Grand potential of free fermions on a three-dimensional net with coordination 3, 4 and 6 at T = 1

The infinite net has sites A to E in each cell (r₁,r₂,r₃). The bonds are A–C, A–C(0,0,−1), A–D, A–D(0,0,−1), A–E, A–E(0,0,−1), B–C, B–D, B–E(0,−1,0), C–D(−1,0,0) and their translates, where a bare letter means cell 0. Spinless fermions hop with the one-particle matrix h, whose elements are −1 on every bond, at zero chemical potential. With Boltzmann's constant 1, bound W = −T ln 2 − Ω, where Ω is the grand potential per site.

Bounds are rounded outwards (lower ones down, upper ones up), and the gaps between them come from the printed numbers. The factor by which the site weights grow is rounded up to a multiple of 1/2.

Over h's eigenvalues ε, Ω = ⟨ε⟩/2 − T⟨ln 2cosh(ε/2T)⟩. So W is the mean of g(x) = ln cosh((1/2)√x) over the spectrum of x = h². As a sum of T ln(1 + x/ν²) over Matsubara frequencies ν, g has derivatives of alternating sign. The absolute entries of h map the site weights (5, 3, 4, 4, 3) to (22, 11, 17, 17, 13), at most 9/2 times as much, so x ≤ 81/4.

Summing the squares in a row of hᵏ gives the diagonal of h²ᵏ.
At A, h²: 6×1² = 6; h⁴: 6² + 2×3² + 2×2² + 6×1² = 68; h⁶: 4×12² + 2×10² + 6×3² + 4×2² + 12×1² = 858.
At B, h²: 3×1² = 3; h⁴: 3² + 2×2² + 4×1² = 21; h⁶: 2×8² + 5² + 4² + 8×2² + 12×1² = 213.
At C and D, h²: 4×1² = 4; h⁴: 4² + 3² + 2² + 10×1² = 39; h⁶: 2×12² + 8² + 7² + 4×3² + 6×2² + 11×1² = 472.
At E, h²: 3×1² = 3; h⁴: 3² + 2×2² + 8×1² = 25; h⁶: 2×10² + 5² + 4² + 2×3² + 6×2² + 8×1² = 291; h⁸: 2×26² + 25² + 4×16² + 2×14² + 2×10² + 2×4² + 14×3² + 6×2² + 14×1² = 3789.

For k = 0, 1, …, the moments mₖ = ⟨xᵏ⟩ begin 1, 4, 192/5, 2306/5, 30344/5, 84108, 6037338/5, 88988486/5. The means of (81/4 − x)xᵏ begin 65/4, 213/5, 1582/5, 6541/2, 193926/5, 2478597/5.

A Gauss, Radau or Lobatto rule replaces the spectrum by a few weighted nodes with the same moments up to order K, fixing none, one or both ends of x's range as nodes. The others are the roots of a polynomial that is orthogonal under the weight which vanishes at those ends. The rule integrates a Hermite interpolant of g, whose remainder has one sign, so rules with a node at 0 give lower bounds and the others upper bounds.
K = 1: Lobatto gives (65/81) g(0) + (16/81) g(81/4), so W ≥ 0.309.
   Gauss gives g(4), so W ≤ 0.434.
K = 2: Radau gives (7/12) g(0) + (5/12) g(48/5), so W ≥ 0.375.
   Radau gives 0.9218 g(852/325) + 0.07820 g(81/4) ≈ 0.274 + 0.123, so W ≤ 0.397.
K = 3: Lobatto gives 0.5192 g(0) + 0.4473 g(1582/213) + 0.03347 g(81/4) ≈ 0 + 0.32786 + 0.05248, so W ≥ 0.3803.
   Gauss, from the roots of 280x² − 3845x + 4628, gives 0.75899679 g(1.3330464) + 0.2410032 g(12.39910) ≈ 0.1200148 + 0.2642853, so W ≤ 0.3844.
K = 4: Radau, from the roots of 2314x² − 41032x + 127103, gives 0.4078 g(0) + 0.4245880 g(3.999956) + 0.1676120 g(13.73211) ≈ 0 + 0.184176 + 0.198450, so W ≥ 0.38262.
   Radau, from the roots of 665348x² − 7933397x + 7842868, gives 0.714601 g(1.08784) + 0.271580 g(10.8358) + 0.013819 g(81/4) ≈ 0.093062 + 0.268662 + 0.021667, so W ≤ 0.38340.
K = 5: Lobatto, from the roots of x² − 15.745855x + 40.175788, gives 0.3669 g(0) + 0.42732 g(3.2031) + 0.199307 g(12.5427) + 0.006488 g(81/4) ≈ 0 + 0.15219 + 0.22047 + 0.01017, so W ≥ 0.38283.
   Gauss, from the roots of 259163x³ − 5875344x² + 31810326x − 21154070, gives 0.632603 g(0.77109) + 0.251844 g(7.20276) + 0.1155526 g(14.69661) ≈ 0.059110 + 0.180024 + 0.143870, so W ≤ 0.38301.

Gaps are relative to the last row's midpoint, W ≈ 0.383, and K = 9 is skipped.
K | W ≥ | W ≤ | gap/W
6 | 0.382926 | 0.382963 | 0.0097%
7 | 0.3829365 | 0.3829447 | 0.0021%
8 | 0.3829408 | 0.3829427 | 0.00050%
10 | 0.382941501 | 0.382941599 | 2.6×10⁻⁵%
These rules and 14 exact moments took 0.7 s. The high-temperature series begins 1/2 − 1/5 + 1153/7200 − 64481/403200 ≈ 0.3002. At K = 8, knowing only x ≤ 81/2 gives W ≤ 0.3829435, and having no ceiling W ≤ 0.3829447, which multiply the gap by 1.4 and 2.1.

Now reverse the hopping's sign on the A–C(0,0,−1) and C–D(−1,0,0) bonds.
At A, h²: 6×1² = 6; h⁴: 6² + 2² + 8×1² = 48; h⁶: 10² + 4×8² + 6² + 2² + 18×1² = 414.
At B, h²: 3×1² = 3; h⁴: 3² + 2² + 4×1² = 17; h⁶: 2×6² + 5² + 5×2² + 12×1² = 129.
At C, h²: 4×1² = 4; h⁴: 4² + 11×1² = 27; h⁶: 8² + 7² + 2×6² + 2×2² + 15×1² = 208.
At D, h²: 4×1² = 4; h⁴: 4² + 2² + 11×1² = 31; h⁶: 10² + 8² + 7² + 6² + 2×2² + 15×1² = 272.
At E, h²: 3×1² = 3; h⁴: 3² + 2² + 8×1² = 21; h⁶: 2×8² + 5² + 4×2² + 10×1² = 179.
The moments become 1, 4, 144/5, 1202/5, 10664/5, 19596, …, first differing at m₂. With the same K for both models, it takes K = 2 to prove that this lowers Ω, by W ≥ 0.3969 against the old bound to more digits, W ≤ 0.3965.